Raising a lower bound with T1 and T2 operators, a few at a time: two Si–H σ bonds of silirane with its Si–H9 bond stretched to 2.00 Å, in a state of higher spin

Silirane (C₂H₆Si, SMILES C1C[SiH2]1, with its heavy atoms numbered from the left), with its Si–H9 bond stretched from 1.45 to 2.00 Å. Bond lengths in Å: Si–H8 1.45. We keep 4 electrons in 4 localized RHF/cc-pVDZ orbitals, and freeze the other 28. Filled in the mean field: 1 = σ(Si–H8), 2 = σ(Si–H9). Empty: 3 = σ*(Si–H9), 4 = σ*(Si–H8).

Let a_p and b_p remove an up and a down electron from orbital p, and E_pq = a_p†a_q + b_p†b_q. Then H = Σ h_pq E_pq + ½ Σ (pq|rs) (E_pq E_rs − δ_qr E_ps) is defined by these rounded integrals, with h_pq = h_qp and (pq|rs) = (qp|rs) = (rs|pq). Any others are set to zero. That can drop small repulsion integrals, apart from their mean field, which we add to h. With that and the rounding, this H is only a model of the active space. Energies are in millihartree.
h11 = −1653, h22 = −1407, h33 = −1076, h44 = −968, h12 = −62, h13 = −30, h14 = 12, h23 = −45, h24 = −49, h34 = −107
(11|11) = 590, (11|22) = 240, (11|33) = 272, (11|44) = 505, (22|22) = 485, (22|33) = 441, (22|44) = 260, (33|33) = 437, (33|44) = 286, (44|44) = 477
(12|12) = 6, (13|13) = 16, (14|14) = 114, (23|23) = 122, (24|24) = 15, (34|34) = 18
(11|12) = −3, (11|13) = −23, (11|14) = −75, (11|23) = 56, (11|24) = 39, (11|34) = 18, (22|12) = 8, (22|13) = 32, (22|14) = 33, (22|23) = −58, (22|24) = −13, (22|34) = 12, (33|12) = 7, (33|13) = 24, (33|14) = 37, (33|23) = −46, (33|24) = −8, (33|34) = 6, (44|13) = −15, (44|14) = −65, (44|23) = 57, (44|24) = 28, (44|34) = 11
(12|13) = 7, (12|14) = 15, (12|23) = 13, (12|24) = 4, (12|34) = 4, (13|14) = 14, (13|23) = −3, (13|24) = 2, (13|34) = 10, (14|23) = 11, (14|24) = −8, (14|34) = −8, (23|24) = 11, (23|34) = −6, (24|34) = 12

Here we take a higher spin than the mean field has, and keep the same orbitals and geometry.

E₀ is the lowest energy of this finite-basis H for 4 electrons with total spin 1. ⟨H⟩ is linear in the moments γ_pq = ⟨E_pq⟩ and Γ(pq|rs) = ⟨E_pq E_rs⟩ − δ_qr γ_ps, the spin-free one- and two-electron reduced density matrices (RDMs). As H is real, we can take the state to be real, with γ_pq = γ_qp and Γ(pq|rs) = Γ(rs|pq) = Γ(qp|sr). Minimizing ⟨H⟩ over all values of the moments that meet a chosen set of necessary conditions is a semidefinite program, and gives a lower bound (the variational 2-RDM method, or bootstrap).

Our operators are the excitations E_pq, the triplet excitations M_pq = √6 b_p†a_q, the singlet pairs S_pq = b_q a_p + b_p a_q, the triplet pairs T_pq = √6 a_q a_p, the hole pairs S† and T†, and c_p = √2 a_p and c†. The square roots only clear fractions. Averaging a state over all directions of its spin leaves γ and Γ unchanged, so we always do so, for trial states too. Then γ and Γ determine the averages of our operators' products, through ⟨a_p†a_q⟩ = γ_pq/2, ⟨a_p†b_r†b_s a_q⟩ = [2Γ(pq|rs) + Γ(ps|rq)]/6 and ⟨a_p†a_r†a_s a_q⟩ = [Γ(pq|rs) − Γ(ps|rq)]/6, and the same with a and b exchanged.

The N-representability conditions that we impose are:
- Sum rules, two for the number of electrons and one for the total spin: Σ γ_pp = 4, Σ_r Γ(pq|rr) = 3γ_pq and Σ Γ(pq|qp) = −4.
- The square O†O has ⟨O†O⟩ ≥ 0 for every real combination O of the operators in a chosen basis, so that their moment matrix ⟨A†B⟩ is positive semidefinite. It has a block for each type of operator, and the constant 1 counts as type E. Complete blocks give the P (S, T), Q (S†, T†) and G (E, M) conditions.

For a cubic operator O, the three-body terms cancel in the anticommutator {O†, O} = O†O + OO†, which we take as its square. So ⟨{O†, O}⟩ ≥ 0 is one more condition on the same moments (Erdahl). Cubic operators in the basis get blocks of their own, with entries ⟨{A†, B}⟩. The blocks Ec and Ma hold the products E_pq c_r (spin 1/2) and M_pq a_r (spin 3/2), and if complete they give the T2 condition. Sc and Ta hold S_pq c_r (spin 1/2) and T_pq a_r (spin 3/2), and give T1. Not all are independent, as S_pq c_r + S_qr c_p + S_rp c_q = 0. As in the T2′ condition, block Ec can also take linear operators L′ and L″, through ⟨(O + L′)†(O + L′) + (O + L″)(O + L″)†⟩ ≥ 0.

This H is small enough to diagonalize, so we do that first. To make a trial state, we take the main kets of the exact lowest state, and optimize and round their amplitudes. This trial state, which we don't normalize, gives an upper bound. In its kets, pq creates the singlet pair a_p†b_q† + a_q†b_p†, pp creates a_p†b_p†, and a lone p creates a_p†.
ψ = 500|11 2 3⟩ + 102|11 2 4⟩ − 86|22 1 3⟩ − 42|44 2 3⟩ − 34|22 1 4⟩ − 17|22 3 4⟩ + 14|44 1 2⟩ + 9|33 1 2⟩ + 9|33 2 4⟩ − 6|11 3 4⟩ − 5|44 1 3⟩ − 4|12 3 4⟩
Its energy is U ≈ −3913.916, and its correlation energy, counted from the determinant of its most occupied natural orbitals, is 10.8. The orbitals hold 1.95, 1.03, 0.96 and 0.06 electrons. By the gap we mean U minus the lower bound, and by a gain or loss a rise or fall of the lower bound. We also use E₀ to judge our progress and decide when to stop.

We start with every linear and quadratic operator in the basis. The bound is then −3918.68.

At each step we look for single operators or small groups that would rule out the current minimizer, and shortlist them, mainly by cheap estimates that use ψ. We try each candidate by solving again, and keep the one that raises the bound most per operator. Those that we show or work through are picked afterwards: the winner, and a sample that favours large gains and violations. Choices are made before rounding, and ties or very near ties are broken arbitrarily. Gains, losses and computed bounds follow from the rounded gaps, so a very small gain or loss shows as zero. Moments, matrix entries, weights and other diagnostics are each rounded from unrounded values, so they can disagree in the last digits, or show as zero when small. Numbers are computed in floating point unless they are called proved. Proved bounds are rounded outwards, and the windows between them come from the printed numbers, as do percentages. By the minimizer we mean the optimal moments, taken near their analytic centre if they aren't unique.

In tables, O combines the new operators, and perhaps some already in the basis, so that its square has a negative average at the minimizer.

Steps 1 and 2, showing only what we keep:
step | gap | add | O | ⟨{O†, O}⟩ | in ψ | gain
1 | 4.76 | S13c4 | S13c4 | −0.024 | 0.0056 | 1.10
2 | 3.66 | S11c4, S24c1 | S24c1 + 0.2 S11c4 | −0.022 | 0.0017 | 1.15

The dual solution is a certificate: it writes ⟨H⟩ as the bound plus nonnegative terms, such as weighted squares. A term's slack is its value in ψ, so the slacks add up to the gap and show where the bound, or ψ, falls short. In a tight certificate, an operator's square can therefore have a large weight only if the operator nearly annihilates ψ. A certificate's split into squares isn't unique, so squares that we quote in different places can come from different splits.

Step 3. The gap is 2.514. We try 28 candidates, and show 11.
Slack in each block or other part of the certificate, leaving out any that rounds to zero: E 0.90, M 0.14, S 0.50, S† 0.60, Sc 0.37.
Terms with most slack, taking at most one from each block: the square of E34 + 0.53 E14 + 0.53 E12 − 0.27 E33 + … with weight 45 has 0.5; the square of S12† − 0.61 S11† + 0.39 S14† + 0.34 S13† + … with weight 45 has 0.5; the square of S34 + 0.49 S44 − 0.39 S14 + 0.38 S33 + … with weight 35 has 0.39.
(a) The minimizer has Γ(12|21) = −1.013 (−0.992 in ψ; coefficient 6 in ⟨H⟩, counting every term with this moment) and γ22 = 1.051 (1.032 in ψ). For A = S12c4 and B = S12c3,
⟨{A†, A}⟩ = 4 − 2γ11 − 2γ22 − 2γ44 + 2Γ(11|22) + Γ(11|44) + 2Γ(12|21) + Γ(22|44) = 0.027
⟨{A†, B}⟩ = −2γ34 + Γ(11|34) + Γ(22|34) = 0.201, ⟨{B†, B}⟩ = 4 − 2γ11 − 2γ22 − 2γ33 + 2Γ(11|22) + Γ(11|33) + 2Γ(12|21) + Γ(22|33) = 0.92
So O = A − 0.2B has ⟨{O†, O}⟩ = −0.017, against 0.0027 in ψ.
Adding S12c3 and S12c4 gains 0.666, and separately they gain 0.007 and 0.125.
(b) The minimizer has Γ(11|33) = 1.83 (1.87 in ψ) and Γ(34|43) = −0.023 (−0.008 in ψ; coefficient 18 in ⟨H⟩). For A = S34c1 and B = S34c2,
⟨{A†, A}⟩ = 4 − 2γ11 − 2γ33 − 2γ44 + Γ(11|33) + Γ(11|44) + 2Γ(33|44) + 2Γ(34|43) = 0.017
⟨{A†, B}⟩ = −2γ12 + Γ(12|33) + Γ(12|44) = −0.177, ⟨{B†, B}⟩ = 4 − 2γ22 − 2γ33 − 2γ44 + Γ(22|33) + Γ(22|44) + 2Γ(33|44) + 2Γ(34|43) = 0.93
So O = A + 0.2B has ⟨{O†, O}⟩ = −0.017, against 0.0021 in ψ.
Adding S34c1 and S34c2 gains 0.812, and separately they gain 0.094 and 0.037.
(c) The minimizer has Γ(11|33) = 1.83 (1.87 in ψ). For A = S13c4, B = S24c1 and C = S11c2,
⟨{A†, A}⟩ = 4 − 2γ11 − 2γ33 − 2γ44 + 2Γ(11|33) + Γ(11|44) + 2Γ(13|31) + Γ(33|44) = 0.00065
⟨{A†, B}⟩ = γ23 − Γ(11|23) − Γ(12|31) − Γ(23|44) − Γ(24|43) = 0.0019, ⟨{B†, B}⟩ = 4 − 2γ11 − 2γ22 − 2γ44 + Γ(11|22) + Γ(11|44) + 2Γ(22|44) + 2Γ(24|42) = 0.0056
⟨{A†, C}⟩ = 2Γ(13|24) = 0.034, ⟨{B†, C}⟩ = 2γ14 − 2Γ(11|14) − 2Γ(12|24) − 2Γ(14|22) = −0.05, ⟨{C†, C}⟩ = 8 − 8γ11 − 4γ22 + 4Γ(11|11) + 4Γ(11|22) = 3.90
So O = A − 0.4B − 0.01C has ⟨{O†, O}⟩ = −0.00066, against 0.0072 in ψ.
Adding S11c2 gains 0.025.
Gains from other candidates: E31c3 and E31c4 → 0.031; S12c4 → 0.125; S14c2 → 0.125; S23c4 → 0.164; S34c1 → 0.094; S34c1, S34c2 and S44c2 → 1.118; S44c1 → 0.254; S44c2 → 0.317.
We keep S34c1 and S34c2.

Step 4. The gap is 1.702. We try 25 candidates, and show 11.
(a) The minimizer has Γ(11|33) = 1.836 (1.870 in ψ) and γ44 = 0.067 (0.059 in ψ). For A = S13c4 and B = S44c1,
⟨{A†, A}⟩ = 4 − 2γ11 − 2γ33 − 2γ44 + 2Γ(11|33) + Γ(11|44) + 2Γ(13|31) + Γ(33|44) = 0.002
⟨{A†, B}⟩ = 2γ34 − 2Γ(11|34) − 2Γ(13|41) − 2Γ(34|44) = 0.035, ⟨{B†, B}⟩ = 8 − 4γ11 − 8γ44 + 4Γ(11|44) + 4Γ(44|44) = 0.12
So O = A − 0.3B has ⟨{O†, O}⟩ = −0.0082, against 0.0029 in ψ.
Adding S44c1 gains 0.354.
(b) The minimizer has γ33 = 0.944 (0.957 in ψ). For A = E31c4, B = E31c3 and C = E33c4,
⟨{A†, A}⟩ = 2γ33 + Γ(11|44) + 2Γ(13|31) − Γ(33|44) = 0.0823
⟨{A†, B}⟩ = Γ(11|34) − Γ(33|34) = 0.396, ⟨{B†, B}⟩ = 2γ33 + Γ(11|33) + 2Γ(13|31) − Γ(33|33) = 1.85
⟨{A†, C}⟩ = 2Γ(13|33) + Γ(13|44) = 0.051, ⟨{B†, C}⟩ = 0, ⟨{C†, C}⟩ = 2γ33 + 2Γ(33|33) = 1.89
So O = A − 0.2B − 0.03C has ⟨{O†, O}⟩ = −0.0035, against 0.0055 in ψ.
Adding E31c3, E31c4 and E33c4 gains 0.104, though none of them helps alone.
(c) The minimizer has Γ(11|33) = 1.836 (1.870 in ψ) and Γ(11|11) = 1.901 (1.919 in ψ). For A = S13c4, B = S11c4 and C = S11c3,
⟨{A†, A}⟩ = 4 − 2γ11 − 2γ33 − 2γ44 + 2Γ(11|33) + Γ(11|44) + 2Γ(13|31) + Γ(33|44) = 0.002
⟨{A†, B}⟩ = −4γ13 + 4Γ(11|13) + 2Γ(13|44) = −0.0081, ⟨{B†, B}⟩ = 8 − 8γ11 − 4γ44 + 4Γ(11|11) + 4Γ(11|44) = 0.159
⟨{A†, C}⟩ = 2γ14 − 2Γ(11|14) + 2Γ(13|34) = 0.006, ⟨{B†, C}⟩ = −4γ34 + 4Γ(11|34) = 0.754, ⟨{C†, C}⟩ = 8 − 8γ11 − 4γ33 + 4Γ(11|11) + 4Γ(11|33) = 3.64
So O = A + 0.9B − 0.2C has ⟨{O†, O}⟩ = −0.012, against 0.0055 in ψ.
Adding S11c3 gains 0.255.
Gains from other candidates: E31c3 and E31c4 → 0.049; S12c3 and S12c4 → 0.649; S12c3 and S14c2 → 0.649; S12c4 and S13c2 → 0.603; S13c2 and S14c2 → 0.603; S14c2 → 0.080; S22c1 → 0.027; S33c4 → 0.028.
We keep S44c1, which takes three electrons from σ(Si–H8) and σ*(Si–H8). Since S44c1 takes an electron from the nearly empty σ*(Si–H8), and its adjoint puts an electron into the nearly full σ(Si–H8), both nearly annihilate ψ, and its square averages to only 0.11 there. The new certificate has S44c1 in the square of S34c1 − 0.74 S13c4 + 0.27 S44c1 + 0.18 S24c1 + …, with weight 33, and its cross terms with S44c1 supply −100 of the coefficient −214 of γ34 in ⟨H⟩.

Step 5. The gap is 1.348. We try 23 candidates, and show 9.
Slack by part: E 0.58, M 0.09, S 0.19, S† 0.37, Sc 0.12.
The minimizer has Γ(11|33) = 1.846 (1.870 in ψ). For A = S13c4, B = S44c1 and C = S11c2,
⟨{A†, A}⟩ = 4 − 2γ11 − 2γ33 − 2γ44 + 2Γ(11|33) + Γ(11|44) + 2Γ(13|31) + Γ(33|44) = 0.00568
⟨{A†, B}⟩ = 2γ34 − 2Γ(11|34) − 2Γ(13|41) − 2Γ(34|44) = 0.0258, ⟨{B†, B}⟩ = 8 − 4γ11 − 8γ44 + 4Γ(11|44) + 4Γ(44|44) = 0.120
⟨{A†, C}⟩ = 2Γ(13|24) = 0.045, ⟨{B†, C}⟩ = −4Γ(14|24) = 0.00, ⟨{C†, C}⟩ = 8 − 8γ11 − 4γ22 + 4Γ(11|11) + 4Γ(11|22) = 3.88
So O = A − 0.2B − 0.01C has ⟨{O†, O}⟩ = −0.00035, against 0.0018 in ψ.
Adding S11c2 gains 0.055.
Other candidates:
add | O | ⟨{O†, O}⟩ | in ψ | gain
S12c3, S12c4 | S12c4 − 0.2 S12c3 | −0.016 | 0.0027 | 0.675
S12c3, S12c4, S44c2 | S12c4 − 0.2 S12c3 + 0.01 S44c2 | −0.017 | 0.0024 | 0.796
S12c3, S14c2 | S14c2 + 0.9 S24c1 + 0.2 S12c3 | −0.015 | 0.0022 | 0.675
S12c4 | S24c1 − 0.3 S12c4 + 0.2 S11c4 + 0.1 S44c1 | −0.0021 | 0.0048 | 0.091
S12c4, S13c2 | S12c4 + 0.2 S13c2 | −0.011 | 0.0058 | 0.636
S22c4 | S24c1 + 0.5 S13c4 + 0.2 S11c4 + 0.2 S22c4 | −0.00068 | 0.0021 | 0.037
S23c1 | S24c1 − 0.5 S23c1 + 0.4 S13c4 | −0.0037 | 0.0018 | 0.088
S33c1 | S33c1 + 0.9 S34c1 | −0.011 | 0.0079 | 0.062
We keep S12c3 and S12c4. To see why S12c4 and S12c3 go together, note that S12c4|11 2 4⟩ = S12c3|11 2 3⟩. These kets have amplitudes 102 and 500 in ψ, so they cancel in S12c4 − 0.2 S12c3. Its square averages to 0.0027 in ψ, against 0.043 for S12c4 alone. The new certificate has S12c3 in the square of S12c4 + 0.54 S13c4 − 0.2 S44c1 − 0.2 S12c3 + …, with weight 57, and its cross terms with S12c3 supply 12 of the coefficient 78 of Γ(11|24) in ⟨H⟩.

Step 6. The gap is 0.673. We try 19 candidates, and show 8.
Slack by part: E 0.18, M 0.12, S 0.10, S† 0.07, Sc 0.20.
The minimizer has γ22 = 1.040 (1.032 in ψ) and γ44 = 0.063 (0.059 in ψ). For A = S24c1, B = S11c4, C = S44c1 and D = S11c2,
⟨{A†, A}⟩ = 4 − 2γ11 − 2γ22 − 2γ44 + Γ(11|22) + Γ(11|44) + 2Γ(22|44) + 2Γ(24|42) = 0.00630
⟨{A†, B}⟩ = 2γ12 − 2Γ(11|12) − 2Γ(12|44) − 2Γ(14|42) = −0.0257, ⟨{B†, B}⟩ = 8 − 8γ11 − 4γ44 + 4Γ(11|11) + 4Γ(11|44) = 0.161
⟨{A†, C}⟩ = −4γ24 + 2Γ(11|24) + 4Γ(24|44) = −0.0050, ⟨{B†, C}⟩ = 4γ14 − 4Γ(11|14) − 4Γ(14|44) = −0.050, ⟨{C†, C}⟩ = 8 − 4γ11 − 8γ44 + 4Γ(11|44) + 4Γ(44|44) = 0.122
⟨{A†, D}⟩ = 2γ14 − 2Γ(11|14) − 2Γ(12|24) − 2Γ(14|22) = −0.089, ⟨{B†, D}⟩ = −4γ24 + 4Γ(11|24) = 0.02, ⟨{C†, D}⟩ = −4Γ(14|24) = −0.01, ⟨{D†, D}⟩ = 8 − 8γ11 − 4γ22 + 4Γ(11|11) + 4Γ(11|22) = 3.87
So O = A + 0.2B + 0.1C + 0.02D has ⟨{O†, O}⟩ = −0.0012, against 0.0021 in ψ.
Adding S11c2 gains 0.114.
Other candidates:
add | O | ⟨{O†, O}⟩ | in ψ | gain
S22c4 | S22c4 − 0.7 S12c4 | −0.0089 | 0.0064 | 0.069
S23c1 | S23c1 + 0.4 S11c4 + 0.3 S34c1 | −0.0022 | 0.0024 | 0.082
S33c1, S33c4 | S33c1 + 0.8 S34c1 + 0.2 S33c4 | −0.015 | 0.0048 | 0.067
S33c4 | S24c1 + 0.7 S13c4 + 0.2 S11c4 − 0.2 S33c4 | −0.0053 | 0.010 | 0.058
S33c4, S44c3 | S12c4 − 0.8 S13c4 + 0.7 S33c4 − 0.3 S11c4 − 0.2 S12c3 − 0.1 S44c3 | −0.028 | 0.023 | 0.074
S44c2 | S12c4 + S44c1 − 0.7 S24c1 − 0.2 S12c3 + 0.2 S44c2 | −0.013 | 0.0053 | 0.121
S44c3 | S24c1 + 0.6 S13c4 + 0.2 S11c4 − 0.02 S34c2 − 0.01 S44c3 | −0.00041 | 0.0023 | 0.015
We keep S44c2, which takes three electrons from σ(Si–H9) and σ*(Si–H8). The new certificate has S44c2 in the square of S24c1 − 0.88 S12c4 + 0.78 S34c1 − 0.09 S44c2 + …, with weight 21.

Step 7. The gap is 0.552. We try 16 candidates.
As a check, we then solve for each operator not yet in block Sc, with these gains: S11c2 → 0.055; S11c3 → 0.039; S13c2 → 0.063; S14c2 → 0.000; S14c3 → 0.000; S22c1 → 0.050; S22c3 → 0.000; S22c4 → 0.045; S23c1 → 0.063; S23c4 → 0.082; S24c3 → 0.082; S33c1 → 0.033; S33c2 → 0.001; S33c4 → 0.067; S44c3 → 0.030.
The best of these is also the best of our candidates. We keep S23c4, which takes three electrons from σ(Si–H9), σ*(Si–H9) and σ*(Si–H8).

Step 8. The gap is 0.470. We try 15 candidates, and show 8.
Terms with most slack: the square of S13c4 + 0.96 S24c1 − 0.82 S12c4 − 0.73 S34c1 + … with weight 17 has 0.11; the square of S33 + 0.55 S44 − 0.49 S23 + 0.44 S14 + … with weight 49 has 0.07; the square of E14 + 0.48 E44 + 0.46 E11 − 0.92 + … with weight 57 has 0.05.
(a) The minimizer has Γ(13|33) = 0.024 (0.017 in ψ; coefficient 48 in ⟨H⟩) and Γ(11|33) = 1.858 (1.870 in ψ). For A = S13c4, B = S33c4 and C = S44c3,
⟨{A†, A}⟩ = 4 − 2γ11 − 2γ33 − 2γ44 + 2Γ(11|33) + Γ(11|44) + 2Γ(13|31) + Γ(33|44) = 0.0055
⟨{A†, B}⟩ = −4γ13 + 4Γ(13|33) + 2Γ(13|44) = 0.0140, ⟨{B†, B}⟩ = 8 − 8γ33 − 4γ44 + 4Γ(33|33) + 4Γ(33|44) = 0.202
⟨{A†, C}⟩ = 2γ14 − 2Γ(13|34) − 2Γ(14|33) − 2Γ(14|44) = −0.020, ⟨{B†, C}⟩ = 4γ34 − 4Γ(33|34) − 4Γ(34|44) = 0.811, ⟨{C†, C}⟩ = 8 − 4γ33 − 8γ44 + 4Γ(33|44) + 4Γ(44|44) = 3.82
So O = A − 0.5B + 0.1C has ⟨{O†, O}⟩ = −0.0049, against 0.0094 in ψ.
Adding S33c4 and S44c3 gains 0.097, and separately they gain 0.072 and 0.028.
(b) The minimizer has γ44 = 0.0619 (0.0588 in ψ) and Γ(11|33) = 1.858 (1.870 in ψ). For A = S24c1, B = S13c4, C = S11c4 and D = S33c4,
⟨{A†, A}⟩ = 4 − 2γ11 − 2γ22 − 2γ44 + Γ(11|22) + Γ(11|44) + 2Γ(22|44) + 2Γ(24|42) = 0.0065
⟨{A†, B}⟩ = γ23 − Γ(11|23) − Γ(12|31) − Γ(23|44) − Γ(24|43) = −0.0020, ⟨{B†, B}⟩ = 4 − 2γ11 − 2γ33 − 2γ44 + 2Γ(11|33) + Γ(11|44) + 2Γ(13|31) + Γ(33|44) = 0.0055
⟨{A†, C}⟩ = 2γ12 − 2Γ(11|12) − 2Γ(12|44) − 2Γ(14|42) = −0.0275, ⟨{B†, C}⟩ = −4γ13 + 4Γ(11|13) + 2Γ(13|44) = −0.0034, ⟨{C†, C}⟩ = 8 − 8γ11 − 4γ44 + 4Γ(11|11) + 4Γ(11|44) = 0.163
⟨{A†, D}⟩ = −2Γ(13|23) = 0.013, ⟨{B†, D}⟩ = −4γ13 + 4Γ(13|33) + 2Γ(13|44) = 0.014, ⟨{C†, D}⟩ = 4Γ(13|13) = 0.038, ⟨{D†, D}⟩ = 8 − 8γ33 − 4γ44 + 4Γ(33|33) + 4Γ(33|44) = 0.20
So O = A + 0.6B + 0.2C − 0.1D has ⟨{O†, O}⟩ = −0.0030, against 0.0040 in ψ.
Adding S33c4 gains 0.072.
Gains from other candidates: E31c4, E32c3 and E32c4 → 0.000; S11c2 → 0.065; S11c3 → 0.009; S13c2 → 0.027; S23c1 → 0.027; S33c1 → 0.043.
We keep S33c4, which takes three electrons from σ*(Si–H9) and σ*(Si–H8).

Step 9. The gap is 0.398. We try 11 candidates, and show 6.
add | O | ⟨{O†, O}⟩ | in ψ | gain
S11c2 | S44c1 − 0.6 S13c4 + 0.15 S44c2 + 0.14 S11c4 + 0.06 S33c4 + 0.03 S11c2 | −0.0014 | 0.00094 | 0.078
S11c3 | S11c4 − 0.3 S23c4 − 0.2 S11c3 − 0.14 S33c4 | −0.0012 | 0.0011 | 0.030
S13c2 | S12c4 − 0.9 S24c1 − 0.84 S12c3 − 0.63 S13c2 + 0.03 S44c2 | −0.0027 | 0.0029 | 0.026
S22c4 | S22c4 − 0.14 S12c3 | −0.0036 | 0.0055 | 0.010
S33c1 | S33c1 − 0.14 S34c2 + 0.1 S33c4 | −0.0067 | 0.0022 | 0.011
S33c2 | S34c1 − 0.4 S33c2 − 0.04 S44c2 | −0.0012 | 0.0010 | 0.005
We keep S11c2, which takes three electrons from σ(Si–H8) and σ(Si–H9).

Step 10. The gap is 0.320. We try 12 candidates, and show 8.
Slack by part: E 0.037, M 0.030, S 0.071, S† 0.023, Sc 0.159.
Terms with most slack: the square of S13c4 − 0.98 S12c4 − 0.95 S34c1 + 0.87 S24c1 + … with weight 14 has 0.11; the square of S33 − 0.67 S23 + 0.41 S14 + 0.19 S22 + … with weight 68 has 0.05; the square of M14 − 0.46 M44 − 0.15 M11 + 0.13 M43 + … with weight 27 has 0.030.
(a) The minimizer has γ13 = 0.026 (0.023 in ψ; coefficient −60 in ⟨H⟩) and γ44 = 0.0609 (0.0588 in ψ). For A = S11c4, B = S13c4, C = S11c3 and D = S33c4,
⟨{A†, A}⟩ = 8 − 8γ11 − 4γ44 + 4Γ(11|11) + 4Γ(11|44) = 0.16139
⟨{A†, B}⟩ = −4γ13 + 4Γ(11|13) + 2Γ(13|44) = −0.00328, ⟨{B†, B}⟩ = 4 − 2γ11 − 2γ33 − 2γ44 + 2Γ(11|33) + Γ(11|44) + 2Γ(13|31) + Γ(33|44) = 0.0055
⟨{A†, C}⟩ = −4γ34 + 4Γ(11|34) = 0.7525, ⟨{B†, C}⟩ = 2γ14 − 2Γ(11|14) + 2Γ(13|34) = 0.0113, ⟨{C†, C}⟩ = 8 − 8γ11 − 4γ33 + 4Γ(11|11) + 4Γ(11|33) = 3.699
⟨{A†, D}⟩ = 4Γ(13|13) = 0.0325, ⟨{B†, D}⟩ = −4γ13 + 4Γ(13|33) + 2Γ(13|44) = −0.0037, ⟨{C†, D}⟩ = −4Γ(13|14) = 0.015, ⟨{D†, D}⟩ = 8 − 8γ33 − 4γ44 + 4Γ(33|33) + 4Γ(33|44) = 0.183
So O = A + 0.8B − 0.2C − 0.14D has ⟨{O†, O}⟩ = −0.00084, against 0.0031 in ψ.
Adding S11c3 gains 0.040.
(b) The minimizer has Γ(22|34) = 0.216 (0.211 in ψ; coefficient 24 in ⟨H⟩) and γ44 = 0.0609 (0.0588 in ψ). For A = S24c1, B = S13c4 and C = S23c1,
⟨{A†, A}⟩ = 4 − 2γ11 − 2γ22 − 2γ44 + Γ(11|22) + Γ(11|44) + 2Γ(22|44) + 2Γ(24|42) = 0.00671
⟨{A†, B}⟩ = γ23 − Γ(11|23) − Γ(12|31) − Γ(23|44) − Γ(24|43) = −0.00202, ⟨{B†, B}⟩ = 4 − 2γ11 − 2γ33 − 2γ44 + 2Γ(11|33) + Γ(11|44) + 2Γ(13|31) + Γ(33|44) = 0.00550
⟨{A†, C}⟩ = −2γ34 + Γ(11|34) + 2Γ(22|34) + 2Γ(23|42) = 0.01278, ⟨{B†, C}⟩ = γ24 + Γ(12|41) − Γ(23|34) − Γ(24|33) = 0.00190, ⟨{C†, C}⟩ = 4 − 2γ11 − 2γ22 − 2γ33 + Γ(11|22) + Γ(11|33) + 2Γ(22|33) + 2Γ(23|32) = 0.0303
So O = A + 0.5B − 0.45C has ⟨{O†, O}⟩ = −0.00016, against 0.0017 in ψ.
Adding S23c1 gains 0.007.
Gains from other candidates: S11c3, S22c1 and S33c1 → 0.088; S11c3 and S33c1 → 0.079; S11c3, S33c1 and S44c3 → 0.115; S22c4 → 0.003; S33c1 → 0.012; S44c3 → 0.035.
We keep S11c3, which takes three electrons from σ(Si–H8) and σ*(Si–H9). Note that S11c4|11 2 4⟩ = S11c3|11 2 3⟩. These kets have amplitudes 102 and 500 in ψ, so they cancel in S11c4 − 0.2 S11c3. Its square averages to 0.010 in ψ, against 0.16 for S11c4 alone. The new certificate has S11c3 in the square of S11c4 − 0.76 S34c1 − 0.33 S13c4 − 0.21 S11c3 + …, with weight 22, and its cross terms with S11c3 supply 20 of the coefficient 24 of γ14 in ⟨H⟩.

Step 11. The gap is 0.280. We try 9 candidates, and show 6.
add | O | ⟨{O†, O}⟩ | in ψ | gain
S22c1 | S24c1 + 0.8 S13c4 + 0.3 S22c1 + 0.16 S11c4 + 0.06 S11c2 + 0.02 S44c2 | −0.00081 | 0.0031 | 0.006
S22c3 | S12c4 − 0.38 S22c3 − 0.2 S13c4 − 0.08 S12c3 − 0.03 S11c3 − 0.01 S11c2 | −0.00071 | 0.0012 | 0.006
S22c4 | S22c4 − 0.14 S12c3 − 0.03 S11c2 | −0.0066 | 0.0016 | 0.014
S23c1 | S23c1 − 0.7 S24c1 − 0.6 S13c4 + 0.06 S11c3 + 0.06 S33c4 | −0.0012 | 0.0017 | 0.013
S33c1 | S33c1 + 0.7 S34c1 + 0.1 S33c4 | −0.0092 | 0.0037 | 0.039
S44c3 | S11c4 − 0.9 S44c1 − 0.24 S11c3 − 0.2 S44c2 − 0.06 S44c3 − 0.04 S11c2 | −0.0017 | 0.0010 | 0.047
We keep S44c3, which takes three electrons from σ*(Si–H9) and σ*(Si–H8).

With 14 operators added, the bound is −3914.149 and the gap is 0.233. We stop here, because little is left to gain in this way.

Gains from completing one block: Ec → 0.142; Ma → 0.000; Sc → 0.056; Ta → 0.000.
Completing every cubic block would leave a gap of 0.084.

To see which of the first 10 choices still matter, we take each out of the final basis in turn:
operators | gain when added | loss if removed now
S13c4 | 1.10 | 0.568
S11c4, S24c1 | 1.15 | 0.614
S34c1, S34c2 | 0.812 | 0.641
S44c1 | 0.354 | 0.084
S12c3, S12c4 | 0.675 | 0.612
S44c2 | 0.121 | 0.103
S23c4 | 0.082 | 0.038
S33c4 | 0.072 | 0.054
S11c2 | 0.078 | 0.072
S11c3 | 0.040 | 0.052

A cheaper search takes the candidate with the highest score per operator at each step, without trying the others. Let −v be the lowest eigenvalue that the candidate's block would have at the minimizer, and s the average in ψ of that eigenvector's square. To offset the factors √6, we divide the violations in blocks Ma and Ta by 1.5 before comparing them. From the same start, each score picks up to 13 operators, and stops sooner if it finds no candidate that fits. These are its picks, and the gap after each:
By the violation v: S13c4 → 3.66; S24c1 → 3.18; S11c4 → 2.514; S12c3 and S12c4 → 1.848; S44c2 → 1.350; S34c1 and S34c2 → 0.611; S33c4 and S44c3 → 0.507; S44c1 → 0.452; S33c1 → 0.429; S11c3 → 0.352.
By the relative violation v/(v + s): S13c4 → 3.66; S23c4 → 3.41; S44c1 → 3.32; S24c1 → 2.608; S23c1 → 2.228; S11c4 → 2.142; S11c3 → 1.978; S44c3 → 1.734; S14c3 → 1.495; S33c1 → 1.240; S34c2 → 0.849; S22c1 → 0.715; S44c2 → 0.625.
By their product v²/(v + s): S13c4 → 3.66; S34c1 and S34c2 → 2.610; S44c1 → 2.182; S24c1 → 1.666; S12c3, S12c4 and S23c1 → 0.736; S22c4 → 0.649; S44c2 → 0.478; S23c4 → 0.418; S33c1 → 0.383; S44c3 → 0.348.
The search above left 0.280 after 13 operators.

The sum-of-squares certificate for the conditions that we chose, rounded to rational numbers and verified in exact arithmetic, proves E₀ ≥ −3914.149. These are some of its main squares:
weight | operator | slack
314 | E14 − 0.18 E44 − 0.18 E11 + 0.36 + … | 0.022
81 | S23c4 + 0.26 S34c1 − 0.11 S44c2 − 0.11 S24c1 + … | 0.005
44 | S11c4 + 0.46 S24c1 − 0.22 S13c4 − 0.19 S11c3 + … | 0.012
38 | S44c1 − 0.45 S13c4 + 0.16 S44c2 + 0.06 S24c1 + … | 0.011
30 | S34c1 − 0.87 S13c4 + 0.17 S34c2 + 0.12 S12c4 + … | 0.064
29 | S12c4 − 0.85 S24c1 − 0.2 S12c3 − 0.05 S11c3 + … | 0.055
Note that S24c1|22 1 4⟩ = 0.5 S11c3|11 2 3⟩. These kets have amplitudes −34 and 500 in ψ, so they cancel in S24c1 + 0.034 S11c3. Its square averages to 0.0013 in ψ, against 0.0054 for S24c1 alone.

With the trial state, we have proved −3914.149 ≤ E₀ ≤ −3913.915, a window of 0.234, or 2.2% of ψ's correlation energy. Our earlier diagonalization gave E₀ ≈ −3913.969, so the lower bound is off by 0.180 and the upper by 0.054.